Free energy of a mixed-spin Heisenberg cluster on a 3×3 cylinder

Quantum spins a, c, d, f, g, i of size 1/2 and b, e, h of size 1 have H = ΣJ S·S′ = a·b + a·d + a·g + b·c + b·e + b·h + c·f + c·i + d·e + d·g + e·f + e·h + f·i + g·h + h·i. With ħ and Boltzmann's constant 1, bound F = −T ln Z at T = 1.

Bounds are rounded outwards (lower ones down, upper ones up), and the gaps between them come from the printed numbers.

There are 2⁶ × 3³ = 1728 states. With X = S(S + 1) = 3/4 and 2, the means mₙ of Hⁿ over them are m₁ = 0, m₂ = ΣJ²XX′/3 = (6×(3/4)×2 + 6×(3/4)² + 3×2²)/3 = 65/8 and, with three triangles, adg, beh and cfi, m₃ = (2/3)ΣΠ(JX) − ΣJ³XX′/6 = (2/3)(2×27/64 + 8) − (195/8)/6 = 11/6. Exact integer traces give the next ones as 16907/96, 2365/24, 2161175/384, 968695/192.

Adding angular momenta, b·(a + c + h) ≥ −3, (a·d + a·g + d·g) ≥ −3/4, e·(b + d + f + h) ≥ −4, (c·f + c·i + f·i) ≥ −3/4 and h·(g + i) ≥ −2, so H ≥ −21/2. Parallel spins give the ceiling 15/2.

Z/1728 is the mean over the spectrum of φ(x) = exp(−x), whose derivatives alternate in sign. A Gauss, Radau or Lobatto rule replaces the spectrum by a few weighted nodes with the same first K moments. It fixes none, one or both of those two ends as nodes, and the others are the roots of an orthogonal polynomial. By Hermite's remainder it overestimates Z if it has a node at −21/2, and otherwise underestimates it.
K = 2: Radau gives (65/947) φ(−21/2) + (882/947) φ(65/84) ≈ 2492.6 + 0.4, so F ≥ −15.276.
   Radau gives (90/103) φ(−13/12) + (13/103) φ(15/2) ≈ 2.582 + 7×10⁻⁵, so F ≤ −8.403.
K = 3: Lobatto gives 0.029299 φ(−21/2) + 0.88585 φ(−0.3711) + 0.084850 φ(15/2) ≈ 1064 + 1 + 5×10⁻⁵, so F ≥ −14.426.
   Gauss, from the roots of 1560x² − 352x − 12675, gives 0.519775 φ(−2.73985) + 0.4802 φ(2.965) ≈ 8.049 + 0.025, so F ≤ −9.543.
K = 4: Radau, from the roots of 978066x² − 1547445x − 6920132, gives 0.008763 φ(−21/2) + 0.6203 φ(−1.984) + 0.3709 φ(3.566) ≈ 318.2 + 4.5 + 0.01, so F ≥ −13.232.
   Radau, from the roots of 434610x² + 849615x − 2504552, gives 0.35261 φ(−3.5694) + 0.6111 φ(1.614) + 0.03626 φ(15/2) ≈ 12.52 + 0.12 + 2×10⁻⁵, so F ≤ −9.991.
K = 5: Lobatto, from the roots of x² + 0.69668x − 6.2297, gives 0.003861 φ(−21/2) + 0.4503 φ(−2.868) + 0.5183 φ(2.172) + 0.02755 φ(15/2) ≈ 140.2 + 7.9 + 0.1 + 2×10⁻⁵, so F ≥ −12.454.
   Gauss, from the roots of x³ − 0.400301x² − 21.5853x + 1.41911, gives 0.19944 φ(−4.4841) + 0.6235 φ(0.06568) + 0.1771 φ(4.819) ≈ 17.670 + 0.584 + 0.001, so F ≤ −10.359.
K = 6: Radau, from the roots of x³ − 2.1514x² − 18.815x + 13.809, gives 0.00155315 φ(−21/2) + 0.28441 φ(−3.7844) + 0.58298 φ(0.6964) + 0.13106 φ(5.239) ≈ 56.40 + 12.52 + 0.29 + 0.0007, so F ≥ −11.692.
   Radau, from the roots of x³ + 2.77123x² − 15.3853x − 16.8577, gives 0.12086 φ(−5.1298) + 0.5521 φ(−0.9833) + 0.3102 φ(3.342) + 0.01682 φ(15/2) ≈ 20.42 + 1.48 + 0.01 + 9×10⁻⁶, so F ≤ −10.541.

Twenty traces took 2 s. Gaps are relative to −T ln 1728 − F, which is 3.28 at the last row's midpoint, and some odd K are skipped.
K | F ≥ | F ≤ | gap
6 | −11.692 | −10.541 | 35%
7 | −11.195 | −10.643 | 17%
8 | −10.933 | −10.698 | 7.2%
9 | −10.798 | −10.718 | 2.4%
10 | −10.759 | −10.730 | 0.88%
12 | −10.7367 | −10.7342 | 0.076%
14 | −10.73480 | −10.73464 | 0.0049%
16 | −10.7346868 | −10.7346785 | 0.00025%
17 | −10.7346815 | −10.7346798 | 5.2×10⁻⁵%
For the lower bound at K = 6, the bond-by-bond floor −33/2 gives −14.684, and the floor −8.18 from a certified diagonalization gives −11.073.

The susceptibility has χT = tr M²e^(−H/T)/Z, with M = ΣSᶻ. The same rules bound that trace, on the spectrum weighted by M², and it is divided by the opposite bound on Z. The mean of M² over all states is ΣX/3 = 7/2, that of M²H is (2/9)ΣJXX′ = 65/12, and higher powers of H give 5399/144, 20099/144, 573839/576, 2890655/576. With K = 12:
T | F ≥ | F ≤ | χT ≥ | χT ≤
4 | −30.803 | −30.802 | 2.412 | 2.413
2 | −16.780 | −16.779 | 1.742 | 1.743
1 | −10.737 | −10.734 | 1.025 | 1.032
1/2 | −9.00 | −8.64 | 0.22 | 1.38
1/4 | −9.64 | −7.96 | 0.0001 | no useful bound